Rydberg blockade on a 9-site patch of the Lieb lattice, at detuning Δ = 6

9 atoms sit on a square grid of spacing 1 (dots are empty):
  .  1  .  .
  .  2  .  .
  .  3  .  .
  4  5  6  7
  .  8  .  .
  .  9  .  .
A radius of 1.6 blockades 12 pairs: 1–2, 2–3, 3–4, 3–5, 3–6, 4–5, 4–8, 5–6, 5–8, 6–7, 6–8, 8–9. No such pair may be doubly excited. In units of half the Rabi frequency, H = −Σ σˣᵢ − Δk on the allowed configurations, where k counts excited atoms and Δ = 6. Bound the lowest energy E₀.

Bounds, including those on Hψ/ψ, ⟨k⟩ and the cliques' levels, are rounded outwards (lower ones down, upper ones up) unless marked ≈. Widths come from the printed bounds.

Keeping the blockade only inside the cliques {1,2}, {3,4,5}, {6,7}, {8,9} enlarges the space, which can only lower the energy. Each clique is then a superatom whose drive grows as √size, with lowest level −(6 + √(36 + 4×3))/2 > −6.465 and −(6 + √(36 + 4×2))/2 > −6.317, so E₀ ≥ −6.465 − 3×6.317 = −25.416.

Off-diagonal elements are ≤ 0, so E₀ ≥ min Hψ/ψ for any ψ > 0 (Barta). The N(k) configurations with k excitations leave at most F(k) atoms free to be excited. Take ψ = 2.1ᵏ. Then Hψ/ψ (last column) is lowest for an excited set that leaves the most free:
k | N | such a set | its free atoms | F | −k/2.1 − 6k − 2.1F ≥
0 | 1 | {} | {1…9} | 9 | −18.9
1 | 9 | {1} | {3…9} | 7 | −21.18
2 | 24 | {1,7} | {3,4,5,8,9} | 5 | −23.46
3 | 24 | {1,7,9} | {3,4,5} | 3 | −25.73
4 | 8 | {1,3,7,8} | {} | 0 | −25.91
So this ψ gives E₀ ≥ −25.91. From above, ψ = 4.6ᵏ weights the rows by N×21.16ᵏ, mostly k = 3 (12.3%) and k = 4 (87.1%). The unrounded weights give ⟨k⟩ ≥ 3.864, so E₀ ≤ −(6 + 2/4.6)⟨k⟩ ≤ −24.86.

Now let ψ be any function of k. Barta gives E₀ ≥ −25.81 if every ratio r(k) = ψ(k+1)/ψ(k) has F(k)r(k) ≤ 25.81 − 6k − k/r(k−1). Rounding each down:
  r(0) = 25.81/9 → 2.867
  r(1) = (25.81 − 6 − 1/2.867)/7 → 2.78
  r(2) = (25.81 − 12 − 2/2.78)/5 → 2.618
  r(3) = (25.81 − 18 − 3/2.618)/3 → 2.221
and finally 25.81 − 24 − 4/2.221 ≈ 0.0090 ≥ 0. This is a tridiagonal eigenproblem with squared off-diagonals (k+1)F(k) = 9, 14, 15, 12. Rayleigh's upper bound replaces F(k) by its mean (k+1)N(k+1)/N(k), giving 9, 2²×24/9 ≈ 10.7, 3²×24/24 ≈ 9.00, 4²×8/24 ≈ 5.33.

Or each excited atom brings its own factor:
atoms | neighbours | factor | true occupation ≈
1 | 1: {2} | 3.16 | 0.68
7 | 7: {6} | 3.57 | 0.84
9 | 9: {8} | 3.57 | 0.95
2 | 2: {1,3} | 3.16 | 0.27
4 | 4: {3,5,8} | 2.31 | 0.53
3 | 3: {2,4,5,6} | 2.31 | 0.16
5 | 5: {3,4,6,8} | 1.91 | 0.25
6 | 6: {3,5,7,8} | 2.71 | 0.13
8 | 8: {4,5,6,9} | 2.71 | 0.02
Of the 66 configurations, none is worse than the first of these three:
  {7,9} excited, {1…5} free: −12 − 2/3.57 − 2×3.16 − 2×2.31 − 1.91 ≥ −25.411
  {9} excited, {1…7} free: −6 − 1/3.57 − 2×3.16 − 2×2.31 − 1.91 − 2.71 − 3.57 ≥ −25.411
  {7} excited, {1…5,8,9} free: −6 − 1/3.57 − 2×3.16 − 2×2.31 − 1.91 − 2.71 − 3.57 ≥ −25.411
So E₀ ≥ −25.411, against −25.91 with one factor.

Barta's and Rayleigh's bounds, each optimized separately, with parameters counted after symmetry and widths relative to the 1.081 that driving provably gains below −24:
  ψ(k), from the two tridiagonal eigenvalues (4 parameters): [−25.8029, −24.8690], 86%
  a factor per excited atom (9 parameters): [−25.3996, −25.0436], 33%
  × a function of k (12 parameters): [−25.3917, −25.0438], 32%
  × a factor per free atom (18 parameters): [−25.1127, −25.0791], 3.1%
  × pair factors at distance 2 in the blockade graph (27 parameters): [−25.1072, −25.0794], 2.6%
  eigenvector (all 66 configurations): [−25.0811, −25.0810]

With 27 parameters, the ψ found by minimizing ⟨H⟩ has min Hψ/ψ ≈ −29.15, while Barta's best ψ has ⟨H⟩ ≈ −25.0749.

Eigenvectors also give E₀ ≥ −24.1239 at Δ = 5.75 and −26.0414 at 6.25. By concavity in Δ, the ground state's ⟨k⟩ lies between 4(25.081 − 24.1239) = 3.8284 and 4(26.0414 − 25.081) = 3.8416. So a measurement finds one of the 8 maximum independent sets with probability ≥ ⟨k⟩ − 3 ≥ 0.8284 (numerically 0.84).